Density-matrix bounds for ClSiP as the Si–P bond stretches, (8e, 7o)

The model geometry is linear, with these bond lengths in Å: Si–P 1.95; Si–Cl 2.03. From there Si–P is set to r = 1.7, 1.95, 2.3, 2.8, 3.3, 3.9 and 4.9 Å, the pieces moving rigidly. At each point H is the Coulomb Hamiltonian of 8 electrons in the 7 natural orbitals of a ¹A₁ CASSCF/cc-pVDZ solution, with 19 inner orbitals (11 a₁, 4 b₁, 4 b₂) kept full. The orbitals are instead those of ¹B₁ at 4.9 Å. This finite model is defined by its integrals in double precision, and its lower bounds say nothing about the continuum.

Orbitals at 1.95 Å (C2v labels; main atomic weights):
1 (a₁): mainly s (σ); P 3s 72%, Si 3p 13%
2 (a₁): σ(Si–P); P 3p 49%, Si 3s 32%
3 (b₁), 4 (b₂): π(Si–P); P 3p 60%, Si 3p 38%
5 (b₁), 6 (b₂): π*(Si–P); Si 3p 55%, P 3p 40%
7 (a₁): σ*(Si–P); Si 3s 42%, P 3p 42%

E(r) is H's lowest singlet eigenvalue, in millihartree (mEh) from −1089.136 hartree. The correlation energy will mean its depth below Φ, the closed-shell determinant of these orbitals with most weight in that state (or the lowest, where none has any). How do the lower bounds hold up along this path, and do MP2 or coupled cluster fall below them?

Energy bounds are rounded outwards (lower ones down, upper ones up), and MP2, CCSD and CCSD(T) energies towards E. The bounds' gaps, and the percentages that follow, come from the printed numbers.

⟨H⟩ is linear in the one- and two-electron density matrices (the moments), so its minimum under conditions that every state obeys is a lower bound, here certified in interval arithmetic. The minimizing moments are called the optimum. With annihilators a, occupations n = a†a and their total N, ⟨B†B⟩ ≥ 0 for any linear combination B of monomials aa (D), a†a† (Q) or a†a (G). For aaa (T1) or a†aa (T2), the three-electron terms cancel in ⟨B†B + BB†⟩ ≥ 0. The moments are spin-invariant, and obey the sum rules ⟨X(N − 8)⟩ = ⟨XS_z⟩ = 0 for X = 1 or a†a.

Full CI gives the trial state Ψ, which is numerically exact, so the gaps below are the lower bounds' own slack.
r | state | natural occupations | weight of Φ | correlation energy | E ≤
1.7 Å | ¹A₁ | 1.99 1.96 1.95 1.95 0.05 0.05 0.03 | 0.93 | 69.7 | −19.321
1.95 Å | ¹A₁ | 1.99 1.94 1.92 1.92 0.08 0.08 0.05 | 0.90 | 88.1 | −87.969
2.3 Å | ¹A₁ | 1.99 1.91 1.86 1.86 0.15 0.15 0.09 | 0.83 | 116 | −62.834
2.8 Å | ¹A₁ | 1.99 1.85 1.72 1.72 0.28 0.28 0.16 | 0.69 | 148 | 9.07
3.3 Å | ¹A₁ | 1.99 1.77 1.53 1.53 0.42 0.42 0.33 | 0.53 | 159 | 53.85
3.9 Å | ¹A₁ | 2.00 1.94 1.14 1.09 0.91 0.86 0.06 | 0.30 | 151 | 62.552
4.9 Å | ¹B₁ | 2.00 1.95 1.02 1.00 1.00 0.98 0.05 | < 0.01 | 177 | 62.360
At 3.3 Å, 3.9 Å and 4.9 Å, Φ is a poor reference. It may lie well above the Hartree–Fock determinant, which would make the relative gaps there look smaller.

Lower bounds, with each gap as a share of the correlation energy:
r | DQ | DQG | DQG+T1 | DQG+T1+T2
1.7 Å | −325 (439%) | −25.86 (9.4%) | −22.41 (4.4%) | −19.731 (0.59%)
1.95 Å | −487 (453%) | −96.82 (10%) | −92.78 (5.5%) | −88.777 (0.92%)
2.3 Å | −606 (468%) | −75.81 (11%) | −70.74 (6.8%) | −64.614 (1.5%)
2.8 Å | −761 (520%) | −10.12 (13%) | −2.65 (7.9%) | 5.24 (2.6%)
3.3 Å | −907 (604%) | 32.0 (14%) | 42.72 (7.0%) | 48.95 (3.1%)
3.9 Å | −1017 (715%) | 54.60 (5.3%) | 61.341 (0.80%) | 62.264 (0.19%)
4.9 Å | −1175 (699%) | 57.23 (2.9%) | 62.239 (0.068%) | 62.347 (0.0073%)
mean seconds | 0.07 | 0.1 | 0.2 | 1.1

Next is the DQG optimum, uncertified. An eigenvalue is the least value of a condition's mean square over B with coefficients of norm 1 (– if above −10⁻⁵). At 3.3 Å, 3.9 Å and 4.9 Å another singlet is so close that the optimum may resemble a mixture of states.
r | DQG gap | largest difference from Ψ's occupations | T1 eigenvalue | T2 eigenvalue | gap closed by T1
1.7 Å | 6.539 | 0.0085 | −0.0091 | −0.013 | 53%
1.95 Å | 8.851 | 0.014 | −0.011 | −0.016 | 46%
2.3 Å | 12.976 | 0.017 | −0.016 | −0.022 | 39%
2.8 Å | 19.19 | 0.036 | −0.034 | −0.055 | 39%
3.3 Å | 21.85 | 0.068 | −0.052 | −0.074 | 49%
3.9 Å | 7.952 | 0.12 | −0.14 | −0.15 | 85%
4.9 Å | 5.13 | 0.059 | −0.15 | −0.20 | 98%

At 1.95 Å, Ψ has the leading weights |2222000⟩ 0.897, |2211110⟩ 0.018, |2202200⟩ 0.017 (digits are occupations of that point's natural orbitals, in order). The DQG optimum violates T2, for example on orbitals 2 [σ(Si–P)] and 3, 4 [π(Si–P)]. Take B₁ = a†₃↓a₄↑a₂↑, B₂ = a†₄↓a₃↑a₂↑ and B₃ = a†₂↓a₄↑a₃↑ (braces are anticommutators).
rounded mean of | Ψ | DQG
{B₁†, B₁} = n₂↑(1−n₃↓)n₄↑ + (1−n₂↑)n₃↓(1−n₄↑) = n₃↓ − n₂↑n₃↓ + n₂↑n₄↑ − n₃↓n₄↑ | 0.023 | 0.025
{B₂†, B₂} = n₂↑n₃↑(1−n₄↓) + (1−n₂↑)(1−n₃↑)n₄↓ | 0.023 | 0.025
{B₃†, B₃} = (1−n₂↓)n₃↑n₄↑ + n₂↓(1−n₃↑)(1−n₄↑) | 0.017 | 0.009
{B₁†, B₂} = −[n₂↑ + (1−n₂↑)]a†₄↑a†₄↓a₃↓a₃↑ = −a†₄↑a†₄↓a₃↓a₃↑ | −0.004 | 0.004
{B₁†, B₃} = −[n₄↑ + (1−n₄↑)]a†₂↑a†₂↓a₃↓a₃↑ = −a†₂↑a†₂↓a₃↓a₃↑ | −0.011 | −0.015
{B₂†, B₃} = [n₃↑ + (1−n₃↑)]a†₂↑a†₂↓a₄↓a₄↑ = a†₂↑a†₂↓a₄↓a₄↑ | 0.011 | 0.015
For B = B₁ − B₂ + 2B₃, the last column gives ⟨B†B + BB†⟩ = 0.025 + 0.025 + 4×0.009 − 2×0.004 − 4×0.015 − 4×0.015 = −0.042, against 0.034 in Ψ. Alone, this 3×3 block gives E ≥ −96.49, closing 3.7% of the gap.

That optimum also violates T1, for example on orbitals 2 [σ(Si–P)], 3 [π(Si–P)] and 5 [π*(Si–P)]. Take B₁ = a₅↑a₂↓a₂↑ and B₂ = a₅↑a₃↓a₃↑.
rounded mean of | Ψ | DQG
{B₁†, B₁} = n₂↑n₂↓n₅↑ + (1−n₂↑)(1−n₂↓)(1−n₅↑) = 1 − n₂↑ − n₂↓ − n₅↑ + n₂↑n₂↓ + n₂↑n₅↑ + n₂↓n₅↑ | 0.0365 | 0.0381
{B₂†, B₂} = n₃↑n₃↓n₅↑ + (1−n₃↑)(1−n₃↓)(1−n₅↑) | 0.0056 | 0.0013
{B₁†, B₂} = [n₅↑ + (1−n₅↑)]a†₂↑a†₂↓a₃↓a₃↑ = a†₂↑a†₂↓a₃↓a₃↑ | 0.0107 | 0.0152
In the last column the cross term's size exceeds the Cauchy–Schwarz limit √(0.0381×0.0013) = 0.0070. For B = B₁ − 2B₂, ⟨B†B + BB†⟩ = 0.0381 + 4×0.0013 − 4×0.0152 = −0.0175, against 0.0161 in Ψ. Alone, this 2×2 block gives E ≥ −96.79, closing 0.3% of the gap.

At 3.3 Å, where the DQG gap is largest in mEh, Ψ has the leading weights |2222000⟩ 0.527, |2211110⟩ 0.060, |2220020⟩ 0.056. The DQG optimum violates T2, for example on orbitals 2 [mixed σ] and 3, 4 [π(Si–P)]. For B = a†₂↓a₄↑a₃↑, {B†, B} = (1−n₂↓)n₃↑n₄↑ + n₂↓(1−n₃↑)(1−n₄↑) = n₂↓ − n₂↓n₃↑ − n₂↓n₄↑ + n₃↑n₄↑ has the mean 0.047 in Ψ, but −0.036 in that optimum. Alone, this inequality gives E ≥ 32.2, closing 0.9% of the gap.

That optimum also violates T1, for example on orbitals 2 [mixed σ], 5 [π*(Si–P)] and 7 [σ*(Si–P)]. For B = a₇↑a₅↑a₂↑, {B†, B} = n₂↑n₅↑n₇↑ + (1−n₂↑)(1−n₅↑)(1−n₇↑) = 1 − n₂↑ − n₅↑ − n₇↑ + n₂↑n₅↑ + n₂↑n₇↑ + n₅↑n₇↑ has the mean 0.026 in Ψ, but −0.012 in that optimum. Alone, this inequality gains next to nothing.

At 4.9 Å, Ψ has the leading weights |2221100⟩ 0.395, |2201120⟩ 0.372, |2211110⟩ 0.206. The DQG optimum violates T1, for example on orbitals 3 [π(Si–P)], 5 [P 3pσ] and 6 [π*(Si–P)]. Take B₁ = a₅↓a₅↑a₃↑ and B₂ = a₆↓a₆↑a₃↑.
rounded mean of | Ψ | DQG
{B₁†, B₁} = n₃↑n₅↑n₅↓ + (1−n₃↑)(1−n₅↑)(1−n₅↓) = 1 − n₃↑ − n₅↑ − n₅↓ + n₃↑n₅↑ + n₃↑n₅↓ + n₅↑n₅↓ | 0.000 | 0.086
{B₂†, B₂} = n₃↑n₆↑n₆↓ + (1−n₃↑)(1−n₆↑)(1−n₆↓) | 0.000 | −0.026
{B₁†, B₂} = [n₃↑ + (1−n₃↑)]a†₅↑a†₅↓a₆↓a₆↑ = a†₅↑a†₅↓a₆↓a₆↑ | 0.000 | 0.115
The last column's −0.026 for B₂ is already impossible, and the cross term makes it worse. For B = B₁ − B₂, ⟨B†B + BB†⟩ = 0.086 − 0.026 − 2×0.115 = −0.170, against 0.000 in Ψ. Alone, this 2×2 block gains next to nothing.

MP2, CCSD (iterated from the CISD amplitudes) and CCSD(T) are floating-point values for the same H, on the restricted Hartree–Fock solution that Φ relaxes to. A – means that the method was not run, the reference being too poor, or did not converge.
r | HOMO–LUMO gap (hartree) | MP2 | CCSD | CCSD(T)
1.7 Å | 0.55 | −8.5 | −18.27 | −18.77
1.95 Å | 0.46 | −76.8 | −86.05 | −86.79
2.3 Å | 0.36 | −48.1 | −58.2 | −60.7
2.8 Å | 0.27 | 48.1 | 24.8 | 12.4
3.3 Å | 0.19 | 115.1 | 67.9 | 64.8
3.9 Å | 0.15 | 135.5 | 63.27 | 62.78
4.9 Å | – | – | – | –
All the values shown lie above the upper bounds, and so above E.

One point's lower bound and another's upper bound enclose E(4.9 Å) − E(1.95 Å), which the trial energies put at 150.329.
conditions | at least | at most | width over that
DQG | 57.23 − (−87.969) = 145.199 | 62.360 − (−96.82) = 159.18 | 9.3%
DQG+T1 | 62.239 − (−87.969) = 150.208 | 62.360 − (−92.78) = 155.14 | 3.3%
DQG+T1+T2 | 62.347 − (−87.969) = 150.316 | 62.360 − (−88.777) = 151.137 | 0.55%
DQG proves that 1.95 Å is the lowest of these points in this orbital space, whereas DQ cannot rule out 1.7 Å, 2.3 Å, 2.8 Å, 3.3 Å, 3.9 Å or 4.9 Å.